Ground-state bootstrap of a Kerr oscillator with three-photon driving

A bosonic mode a has, with no cut-off on the number of quanta,
  H = a†²a² − a†a − 0.25(a†³ + a³) + 0.25(a†³a + a†a³).
Bound its lowest eigenvalue E₀ on both sides.

Bounds, including derived ones, are rounded outwards (lower ones down, upper ones up). Widths and growth factors come from the printed numbers.

Means are taken in a ground state, averaged over complex conjugation, so they are real. The equation of motion is
  [a, H] = 0.75a†²a + 2a†a² + 0.25a³ − 0.75a†² − a
For y(m, n) = ⟨a†ᵐaⁿ⟩, stationarity is the recursion
  0.25(m − 3n) y(m + 2, n) + 2(m − n) y(m + 1, n + 1) + 0.25(3m − n) y(m, n + 2) + 0.75n y(m + 2, n − 1) − 0.75m y(m − 1, n + 2) − 0.75n(n − 1) y(m + 1, n − 1) + (m − n)(m + n − 2) y(m, n) + 0.75m(m − 1) y(m − 1, n + 1) + 0.75n(n − 1) y(m + 1, n − 2) − 0.75m(m − 1) y(m − 2, n + 1) − 0.25n(n − 2)(n − 1) y(m, n − 2) + 0.25m(m − 2)(m − 1) y(m − 2, n) + 0.25n(n − 2)(n − 1) y(m, n − 3) − 0.25m(m − 2)(m − 1) y(m − 3, n) = 0
Some of its first cases, as ⟨[O, H]⟩ = 0, are
  O = a: 0.25⟨a³⟩ + 2.75⟨a†a²⟩ − 0.75⟨a²⟩ − ⟨a⟩ = 0
  O = a²: 0.5⟨a⁴⟩ + 4⟨a†a³⟩ + 1.5⟨a†²a²⟩ − 1.5⟨a†a²⟩ + 1.5⟨a†a⟩ − 1.5⟨a⟩ = 0
  O = a†a²: −0.25⟨a†a⁴⟩ + 3.25⟨a†²a³⟩ + 0.75⟨a⁴⟩ − 1.5⟨a†a³⟩ + 2.5⟨a†a²⟩ − 1.5⟨a²⟩ = 0
  O = a³: 0.75⟨a⁵⟩ + 6⟨a†a⁴⟩ + 2.25⟨a†²a³⟩ − 2.25⟨a†²a²⟩ + 3⟨a³⟩ + 4.5⟨a†a²⟩ − 4.5⟨a†a⟩ + 1.5⟨a⟩ − 1.5 = 0
No operator lowers the ground energy, so ⟨O†[H, O]⟩ ≥ 0:
  O = a: −⟨a†a³⟩ − 2⟨a†²a²⟩ + 0.75⟨a³⟩ + ⟨a†a⟩ ≥ 0
  O = a†: ⟨a†a³⟩ + 2⟨a†²a²⟩ − 0.75⟨a³⟩ + 1.5⟨a²⟩ + 3⟨a†a⟩ − 1 ≥ 0
  O = a†a: −⟨a†a³⟩ + 2.25⟨a³⟩ ≥ 0
  O = a²: −2⟨a†²a⁴⟩ − 4⟨a†³a³⟩ + 1.5⟨a†a⁴⟩ − 1.5⟨a†a³⟩ + 1.5⟨a³⟩ ≥ 0
  O = a†²: 2⟨a†²a⁴⟩ + 4⟨a†³a³⟩ − 1.5⟨a†a⁴⟩ + 11.5⟨a†a³⟩ + 24⟨a†²a²⟩ − 4.5⟨a³⟩ + 12⟨a²⟩ + 24⟨a†a⟩ ≥ 0

For a short certificate, H equals −2.2 + v†Gv, where the positive pivots of G's Gaussian elimination show that it is a sum of squares:
  v = (a², a†a, a, a†, 1), G = [0.522, 0.25, 0.118, −0.25, 0.053; 0.25, 0.478, 0.007, −0.125, −0.821; 0.118, 0.007, 0.04, −0.053, 0.135; −0.25, −0.125, −0.053, 0.124, −0.01; 0.053, −0.821, 0.135, −0.01, 2.076], pivots ≈ 0.52, 0.36, 0.0065, 0.0030, 0.065
So E₀ ≥ −2.2.

By themselves, squares O†O with O above degree 2 add nothing, since their leading terms can't cancel. They count in the rows that impose both ⟨O†O⟩ ≥ 0 and ⟨O†[H, O]⟩ ≥ 0. The table has the least and greatest ⟨H⟩ that the constraints allow, for all O up to a degree, from exactly checked semidefinite duals. The width between them is relative to 0.523, the best upper bound's gain over the best coherent state, whose energy is about −0.909.

constraints | free moments | lower | upper | width | seconds
squares only | 8 | −1.787 | none | — | 0.02
both, degree 2 | 9 | −1.787 | −0.230 | 3.0 | 0.03
both, degree 3 | 12 | −1.474 | −0.494 | 1.9 | 0.07
both, degree 4 | 15 | −1.431806105 | −1.410 | 0.042 | 0.1
both, degree 5 | 18 | −1.431806014 | −1.43180591 | 2.0×10⁻⁷ | 0.2

A trial state with 70 oscillator states gives E₀ ≤ −1.431806013. With constraints left out at degree 4, each bound's distance from the opposite end of the best interval, [−1.431806014, −1.431806013], grows by the factor in brackets:

restriction | lower | upper
O above degree 2 only annihilates | −1.661 (×2.5×10⁶) | −0.232 (×55)
O above degree 2 has at most one creation operator | −1.466 (×3.7×10⁵) | −0.681 (×34)
⟨O†[H, O]⟩ ≥ 0 only to degree 3, stationarity kept | −1.431806111 (×1.1) | −1.308 (×5.7)
⟨O†O⟩ only to degree 3 | −1.470 (×4.2×10⁵) | −0.813 (×28)

With ⟨H⟩ at most the trial state's energy, the constraints bound other means, beside uncertified values.

mean of | certified at degree 4 | an optimum with squares only
a†a | [1.34132, 1.34133] | 1.86
a†²a² | [1.26861, 1.26862] | 2.02
a† + a | [−0.87191, −0.87190] | −0.43
a†² + a² | [−1.42271, −1.42270] | −1.54

The best coherent state, rounded to a = −0.4 − 1.1i, gives E₀ ≤ −0.906. On the Fock states |1⟩, |2⟩, |3⟩, |4⟩, |6⟩,
  H = [−1, 0, 0.25√6, −0.5√6, 0; 0, 0, 0, √3, 0; 0.25√6, 0, 3, 0, −0.5√30; −0.5√6, √3, 0, 8, √30; 0, 0, −0.5√30, √30, 24],
and the vector (1, −0.28, −0.18, 0.22, −0.07) gives E₀ ≤ −1.381. The ratio ⟨a†²a²⟩/⟨a†a⟩² is in [0.7051, 0.7052], so the number distribution is narrower than Poisson's.